Freezing one spin at a time: a lower bound for a 12-site piece of the triangular lattice in the Hubbard model

The sites, with one orbital each, lie on a triangular grid:

   1
 2   3   4
       5   6   7   8
         9  10  11
          12

The 20 nearest-neighbour bonds are 1–2–…–8, 9–10–11, 1–3, 3–5, 4–6, 5–9, 6–9, 6–10, 7–10, 7–11, 8–11, 9–12 and 10–12. The Hamiltonian is H = −t Σ hᵢⱼ + U Σ nᵢ↑nᵢ↓, where hᵢⱼ = Σσ (c†ᵢσ cⱼσ + h.c.) hops along a bond. Here t = −1 and U = 2, so energies are in units of |t|.

We bound E₀, the lowest energy of this finite lattice model with 14 electrons, from below using only 12×12 matrices.

Bounds are rounded outwards (lower ones down, upper ones up), unless marked “about”. Gaps and percentages come from the printed numbers.

The one-electron levels are −2.149, −1.930, −1.672, −1.237, −1, −0.778, −0.424, −0.090, 1.128, 1.760, 2.590 and 3.802, so 14 free electrons close a shell below a gap of 0.334. Minimizing the one-body part and the interaction separately gives about −14.38. From above, the best determinant found, which breaks spin symmetry with |n↑ − n↓| up to 0.51, gives −10.205 and a Lanczos vector of spin 0 over 627,264 determinants gives E₀ ≤ −10.840, a correlation energy of 0.635.

Every multiplet has a state with seven electrons of each spin. Write H = H↑ + H↓, where H↑ has the up spins' one-body terms and half of the interaction. The down electrons don't move in H↑ (a Falicov–Kimball model), so its minimum is found by freezing them on seven sites, raising those by 1, and filling the lowest seven levels. H↓ has the same minimum. There are 792 patterns, in 582 symmetry classes, and all were bounded in interval arithmetic in 0.03 s. These are the lowest eight and the highest two. A bond is cut if just one of its ends holds a frozen electron.

frozen on | equivalent patterns | bonds cut | moving electrons there | energy ≥
{1, 3, 5, 6, 7, 8, 12} | 2 | 13 | 3.23 | −5.6661
{1, 3, 5, 6, 8, 10, 12} | 2 | 14 | 3.22 | −5.6658
{1, 5, 6, 7, 8, 10, 12} | 2 | 12 | 3.24 | −5.6552
{1, 3, 4, 6, 7, 8, 12} | 2 | 12 | 3.25 | −5.6382
{1, 3, 5, 6, 7, 11, 12} | 2 | 14 | 3.22 | −5.6353
{3, 5, 6, 7, 8, 10, 12} | 1 | 12 | 3.27 | −5.6338
{1, 3, 4, 6, 7, 11, 12} | 2 | 13 | 3.23 | −5.6321
{1, 3, 6, 7, 8, 10, 12} | 2 | 12 | 3.30 | −5.6248
{1, 2, 3, 4, 5, 10, 11} | 1 | 9 | 3.53 | −5.1603
{1, 2, 3, 4, 5, 7, 10} | 1 | 10 | 3.44 | −5.1544

With {1, 3, 5, 6, 7, 8, 12} frozen, the filled levels are −1.750, −1.541, −1.044, −0.615, −0.548, −0.253 and 0.085, and the next is 0.792. Before rounding, the filled levels add up to the table's first energy, so E₀ ≥ 2×(−5.6661) = −11.3322. That closes 86% of the distance from −14.38 to the upper bound and leaves 78% of the correlation energy.

Nothing yet makes the frozen and the moving electrons share one density, as the two spins do at Sᶻ = 0 in any multiplet. Adding Σ wᵢ(nᵢ↑ − nᵢ↓) to H↑ and subtracting it from H↓ leaves H unchanged, and keeps the halves mirror images. A moving electron now pays wᵢ and a frozen one −wᵢ. The table gives mean densities per spin and site for the pattern above, each rounded on its own, and tuned values of w, with w₁ = 0.

equivalent sites | frozen | moving | trial state | w
1, 2 | 1/2 | 0.62 | 0.60 | 0
3 | 1 | 0.54 | 0.61 | −0.02
4 | 0 | 0.79 | 0.63 | −0.05
5 | 1 | 0.51 | 0.60 | −0.05
6 | 1 | 0.44 | 0.52 | −0.06
7 | 1 | 0.54 | 0.58 | −0.02
8 | 1 | 0.39 | 0.53 | −0.02
9 | 0 | 0.74 | 0.59 | 0
10 | 0 | 0.70 | 0.61 | 0
11 | 0 | 0.77 | 0.59 | 0.03
12 | 1 | 0.34 | 0.54 | −0.07

lowest patterns now | bonds cut | filled levels' sum ≥ | Σw over the pattern | energy ≥
{1, 3, 5, 6, 7, 11, 12} | 14 | −5.7729 | −0.19 | −5.5829
{1, 3, 4, 6, 7, 9, 11} | 13 | −5.7016 | −0.12 | −5.5816
{1, 3, 5, 6, 7, 9, 11} | 12 | −5.7004 | −0.12 | −5.5804
{1, 3, 5, 6, 10, 11, 12} | 13 | −5.7493 | −0.17 | −5.5793
{1, 3, 4, 6, 7, 11, 12} | 13 | −5.7678 | −0.19 | −5.5778
{1, 3, 5, 7, 8, 9, 10} | 13 | −5.6877 | −0.11 | −5.5777

So E₀ ≥ 2×(−5.5829) = −11.1658, and the gap shrinks by 34%, to 51% of the correlation energy. For other U and electron numbers N the same steps give:

U | N | a lowest pattern at w = 0 | bonds cut | E₀ ≥ | with tuned w | E₀ ≤ (determinant)
−4 | 14 | {1, 4, 5, 7, 8, 9, 10} | 14 | −38.518 | −38.323 | −35.929
0.5 | 14 | {1, 3, 5, 6, 7, 8, 12} | 13 | −16.499 | −16.410 | −16.321
4 | 14 | {1, 3, 5, 6, 8, 10, 12} | 14 | −5.312 | −5.173 | −2.823
8 | 14 | {1, 3, 5, 6, 10, 11, 12} | 13 | 4.909 | 5.124 | 8.488
16 | 14 | {1, 3, 5, 6, 10, 11, 12} | 13 | 22.693 | 23.032 | 26.606
2 | 8 | {1, 2, 8, 12} | 6 | −13.144 | −12.169 | −11.374
2 | 10 | {4, 5, 8, 11, 12} | 10 | −13.764 | −13.131 | −11.941
2 | 12 | {1, 4, 8, 9, 10, 12} | 12 | −13.059 | −12.674 | −11.475
2 | 16 | {1, 2, 3, 5, 7, 9, 10, 12} | 9 | −8.534 | −8.409 | −7.880
2 | 18 | {1, 2, 3, 5, 6, 7, 9, 10, 11} | 7 | −3.505 | −3.094 | −2.731
2 | 20 | {1, 2, 3, 4, 5, 6, 7, 9, 10, 11} | 4 | 3.426 | 3.800 | 3.981